Contact forces on a line: energy bounds for AABB and AAABB with masses 1 : 4

Particles on a continuous line, at zero total momentum, have H = Σpᵢ²/2mᵢ − Σgᵢⱼ δ(xᵢ − xⱼ), with ħ = 1, masses m_A = 1 and m_B = 4, and couplings g_AA = 2, g_AB = 3 and g_BB = 1. Like particles are bosons. Bound the bottom E of the spectrum of AABB and AAABB, and test its stability.

Bounds given as decimals are rounded outwards (lower ones down, upper ones up), and decimal values of ε down. Percentages come from the printed numbers.

Pairs. If the kinetic energy is shared out as Σaᵢⱼpᵢⱼ², with pᵢⱼ conjugate to xᵢ − xⱼ, each attractive pair contributes at least −g²/4a. With μ the reduced mass, the naive a = 1/[2μ(N − 1)], for N particles, drops the pairs' overall motion, and Hall and Post's a = (mᵢ + mⱼ)/(2μΣm) does not. Their optimized version also mixes spectators' momenta into each pᵢⱼ (particles are numbered alphabetically). Percentages are gaps to the best upper bound, relative to its size.
For AABB, the attractive pairs AA, AB and BB get a = (1/3, 5/24, 1/12) and E ≥ −3 + 4 × (−54/5) − 3 = −246/5 (83%), or a = (1/5, 5/16, 1/5) and E ≥ −5 + 4 × (−36/5) − 5/4 = −701/20 (30%). With p₁₂ = (p₁ − p₂)/2, p₁₃ = (p₁ − p₃)/2 − (2/9)p₂ − (1/6)p₄ and p₃₄ = (p₃ − p₄)/2, the shares can be a = (0.26903, 0.35034, 0.094290), rounded down, and E ≥ −32.06 (19%).
For AAABB, the attractive pairs AA, AB and BB get a = (1/4, 5/32, 1/16) and E ≥ 3 × (−4) + 6 × (−72/5) − 4 = −512/5 (107%), or a = (2/11, 25/88, 2/11) and E ≥ 3 × (−11/2) + 6 × (−198/25) − 11/8 ≥ −65.40 (32%). With p₁₂ = (p₁ − p₂)/2, p₁₄ = (p₁ − p₄)/2 − (3/13)(p₂ + p₃) − (5/26)p₅ and p₄₅ = (p₄ − p₅)/2, the shares can be a = (0.24457, 0.29639, 0.081632), rounded down, and E ≥ −60.88 (23%).

Orderings. Cut space into the orderings of the particles, and split each contact's g into shares y and y′ for the two orderings that meet there. In one ordering, give the particles numbers u that step up by y from left to right. Completing the squares |∂ᵢΨ + 2mᵢuᵢΨ|², with Σmu shifted to 0, absorbs those shares and leaves the energy ε = −2[Σmu² − (Σmu)²/Σm], so E ≥ min ε. One choice is y = g/2. Another is Barta's, 2mᵢuᵢ = −∂ᵢ ln ψ for ψ = exp(−Σκᵢⱼ|xᵢ − xⱼ|) with κ = μg, and then ε is ψ's local energy. Mirror images are counted together.
For AABB, κ = 1 (AA), 12/5 (AB) and 2 (BB).
ordering | ε for y = g/2 | 2mu from ψ | its ε
AABB | −91/5 | −29/5, −19/5, 14/5, 34/5 | −154/5
ABAB | −261/5 | −29/5, −2, 1, 34/5 | −118/5
ABBA | −53/4 | −29/5, −2, 2, 29/5 | −866/25
BAAB | −65 | −34/5, −1, 1, 34/5 | −314/25
Halving is limited by BAAB, where u = (0, 3/2, 5/2, 4) and E ≥ −2[145/2 − 20²/10] = −65 (141%). Barta's choice is limited by ABBA, and gives E ≥ −866/25 (29%).
For AAABB, κ = 1 (AA), 12/5 (AB) and 2 (BB).
ordering | ε for y = g/2 | 2mu from ψ | its ε
AAABB | −38 | −34/5, −24/5, −14/5, 26/5, 46/5 | −1313/25
AABAB | −848/11 | −34/5, −24/5, 2/5, 2, 46/5 | −1181/25
AABBA | −27 | −34/5, −24/5, 2/5, 22/5, 34/5 | −301/5
ABAAB | −960/11 | −34/5, −22/5, 0, 2, 46/5 | −953/25
ABABA | −72 | −34/5, −22/5, 0, 22/5, 34/5 | −1277/25
BAAAB | −104 | −46/5, −2, 0, 2, 46/5 | −629/25
Halving is limited by BAAAB, where u = (0, 3/2, 5/2, 7/2, 5) and E ≥ −2[483/4 − (55/2)²/11] = −104 (110%). Barta's choice is limited by AABBA, and gives E ≥ −301/5 (22%).

Best shares. Maximizing min ε, with y + y′ ≥ g at each contact, is a convex problem, whose solution is rounded here. The last column compares its multipliers with the orderings' probabilities in the best one-term trial state, each rounded so that they add up to 1. For AABB:
ordering | y | ε | probability
AABB | 1, 2.06, 0.5 | −27.27 | 0.335 / 0.311
ABAB | 2.22, 0.94, 0.69 | −27.39 | 0.312 / 0.333
ABBA | 2.31, 0.5, 2.31 | −27.22 | 0.269 / 0.241
BAAB | 0.78, 1, 0.78 | −27.22 | 0.084 / 0.115
So E ≥ −27.39, and with six decimals in y, E ≥ −27.29 (1.3%, 0.06 s).
For AAABB:
ordering | y | ε | probability
AAABB | 1, 1, 1.96, 0.5 | −49.97 | 0.165 / 0.155
AABAB | 1, 2.12, 1.04, 0.54 | −49.78 | 0.181 / 0.180
AABBA | 1, 2.21, 0.5, 2.46 | −49.87 | 0.335 / 0.310
ABAAB | 2.31, 0.88, 1, 0.63 | −49.69 | 0.143 / 0.165
ABABA | 2.37, 0.79, 0.79, 2.37 | −49.93 | 0.141 / 0.142
BAAAB | 0.69, 1, 1, 0.69 | −49.70 | 0.035 / 0.048
So E ≥ −49.97, and with six decimals in y, E ≥ −49.85 (0.85%, 0.03 s).

Upper bounds. The state exp(−Σ c × gap between neighbours) is continuous if each rate c depends only on the two groups that the gap separates, and an ordering then has weight Π1/c, as does its mirror image.
For AABB, ψ has c = 29/5 (A|ABB), 34/5 (B|AAB), 48/5 (AA|BB) and 39/5 (AB|AB), and the weighted mean of its ε gives E ≤ −26.29. Rates (5.4, 7.8, 9.2, 8.6) give −26.79, and a sum of six such terms gives −26.94 (0.8 s).
For AAABB, ψ has c = 34/5 (A|AABB), 46/5 (B|AAAB), 58/5 (AA|ABB), 56/5 (AB|AAB) and 72/5 (BB|AAA), and the weighted mean of its ε gives E ≤ −48.46. Rates (6.4, 11, 11, 12, 14) give −49.10, and a sum of six such terms gives −49.43 (1.1 s).

Result. The same method bounds the fragments, whose energies are the break-up thresholds. For AABB, −27.29 ≤ E ≤ −26.94. The thresholds obey E(ABB) ≥ −11.32, E(AAB) ≥ −10.46, E(AB) + E(AB) ≥ −7.20 and E(BB) + E(AA) ≥ −2.00, so AABB is stable by at least 15. For AAABB, −49.85 ≤ E ≤ −49.43. The thresholds obey E(AABB) ≥ −27.29, E(AAAB) ≥ −21.57, E(AAB) + E(AB) ≥ −14.06 and E(ABB) + E(AA) ≥ −12.32, and the rest are no lower than the last, so AAABB is stable by at least 22.